Contact forces on a line: energy bounds for AAAABB with masses 4 : 1

Particles on a continuous line, at zero total momentum, have H = Σpᵢ²/2mᵢ − Σgᵢⱼ δ(xᵢ − xⱼ), with ħ = 1, masses m_A = 4 and m_B = 1, and couplings g_AA = 1, g_AB = 3 and g_BB = 0. Like particles are bosons. Bound the bottom E of the spectrum of AAAABB, and test its stability.

Bounds given as decimals are rounded outwards (lower ones down, upper ones up), and decimal values of ε down. Percentages come from the printed numbers.

Pairs. If the kinetic energy is shared out as Σaᵢⱼpᵢⱼ², with pᵢⱼ conjugate to xᵢ − xⱼ, each attractive pair contributes at least −g²/4a. With μ the reduced mass, the naive a = 1/(10μ) drops the pairs' overall motion, and Hall and Post's a = (mᵢ + mⱼ)/(2μΣm) does not. Their optimized version also mixes spectators' momenta into each pᵢⱼ (particles are numbered alphabetically). Percentages are gaps to the best upper bound, relative to its size.
The attractive pairs AA and AB get a = (1/20, 1/8) and E ≥ 6 × (−5) + 8 × (−18) = −174 (129%), or a = (1/9, 25/144) and E ≥ 6 × (−9/4) + 8 × (−324/25) = −5859/50 (54%). With p₁₂ = (p₁ − p₂)/2 and p₁₅ = (p₁ − p₅)/2 + (2/13)(p₂ + p₃ + p₄) + (17/78)p₆, the shares can be a = (0.067085, 0.24166), rounded down, and E ≥ −96.85 (27%).

Orderings. Cut space into the orderings of the particles, and split each contact's g into shares y and y′ for the two orderings that meet there. In one ordering, give the particles numbers u that step up by y from left to right. Completing the squares |∂ᵢΨ + 2mᵢuᵢΨ|², with Σmu shifted to 0, absorbs those shares and leaves the energy ε = −2[Σmu² − (Σmu)²/Σm], so E ≥ min ε. One choice is y = g/2. Another is Barta's, 2mᵢuᵢ = −∂ᵢ ln ψ for ψ = exp(−Σκᵢⱼ|xᵢ − xⱼ|) with κ = μg, and then ε is ψ's local energy. Mirror images are counted together.
Here κ = 2 (AA), 12/5 (AB) and 0 (BB).
ordering | ε for y = g/2 | 2mu from ψ | its ε
AAAABB | −28 | −54/5, −34/5, −14/5, 6/5, 48/5, 48/5 | −2842/25
AAABAB | −111 | −54/5, −34/5, −14/5, 24/5, 6, 48/5 | −2086/25
AAABBA | −82 | −54/5, −34/5, −14/5, 24/5, 24/5, 54/5 | −1474/25
AABAAB | −4433/36 | −54/5, −34/5, 0, 2, 6, 48/5 | −1786/25
AABABA | −2063/9 | −54/5, −34/5, 0, 2, 24/5, 54/5 | −1174/25
AABBAA | −100 | −54/5, −34/5, 0, 0, 34/5, 54/5 | −1018/25
ABAAAB | −866/9 | −54/5, −24/5, −2, 2, 6, 48/5 | −1942/25
ABAABA | −729/4 | −54/5, −24/5, −2, 2, 24/5, 54/5 | −266/5
BAAAAB | −121/4 | −48/5, −6, −2, 2, 6, 48/5 | −2554/25
Halving is limited by AABABA, where u = (0, 1/2, 2, 7/2, 5, 13/2) and E ≥ −2[248 − 49²/18] = −2063/9 (201%). Barta's choice is limited by AAAABB, and gives E ≥ −2842/25 (49%).

Best shares. Maximizing min ε, with y + y′ ≥ g at each contact, is a convex problem, whose solution is rounded here. The last column compares its multipliers with the orderings' probabilities in the best one-term trial state, each rounded so that they add up to 1.
ordering | y | ε | probability
AAAABB | 0.5, 0.5, 0.5, 3.61, 0 | −77.59 | 0.170 / 0.138
AAABAB | 0.5, 0.5, 2.25, −0.61, 2.94 | −77.53 | 0.145 / 0.138
AAABBA | 0.5, 0.5, 2.5, 0, 0.06 | −77.95 | 0.074 / 0.089
AABAAB | 0.5, 0.93, 0.75, 0.5, 3.12 | −77.52 | 0.145 / 0.145
AABABA | 0.5, 1.12, 0.5, 1.71, −0.12 | −77.46 | 0.076 / 0.093
AABBAA | 0.5, 1.29, 0, 1.29, 0.5 | −77.90 | 0.031 / 0.040
ABAAAB | −0.36, 2.07, 0.5, 0.5, 3.22 | −77.39 | 0.168 / 0.170
ABAABA | −0.22, 1.88, 0.5, 1.88, −0.22 | −77.52 | 0.045 / 0.055
BAAAAB | 3.36, 0.5, 0.5, 0.5, 3.36 | −77.57 | 0.146 / 0.132
So E ≥ −77.95, and with six decimals in y, E ≥ −77.56 (1.9%, 0.09 s).

Upper bounds. The state exp(−Σ c × gap between neighbours) is continuous if each rate c depends only on the two groups that the gap separates, and an ordering then has weight Π1/c, as does its mirror image.
Barta's ψ has c = 54/5 (A|AAABB), 48/5 (B|AAAAB), 88/5 (AA|AABB), 78/5 (AB|AAAB), 96/5 (BB|AAAA), 102/5 (AAA|ABB) and 88/5 (AAB|AAB), and the weighted mean of its ε gives E ≤ −73.46. Rates (13, 8.4, 20, 17, 17, 21, 20) give −75.79, and a sum of six such terms gives −76.11 (3.4 s).

Result. The same method bounds the fragments, whose energies are the break-up thresholds. For the whole cluster, −77.56 ≤ E ≤ −76.11. The thresholds obey E(AAABB) ≥ −45.61, E(AAAAB) ≥ −42.22, E(AAAB) + E(AB) ≥ −27.48 and E(AABB) + E(AA) ≥ −23.43, and the rest are no lower than the last, so AAAABB is stable by at least 30.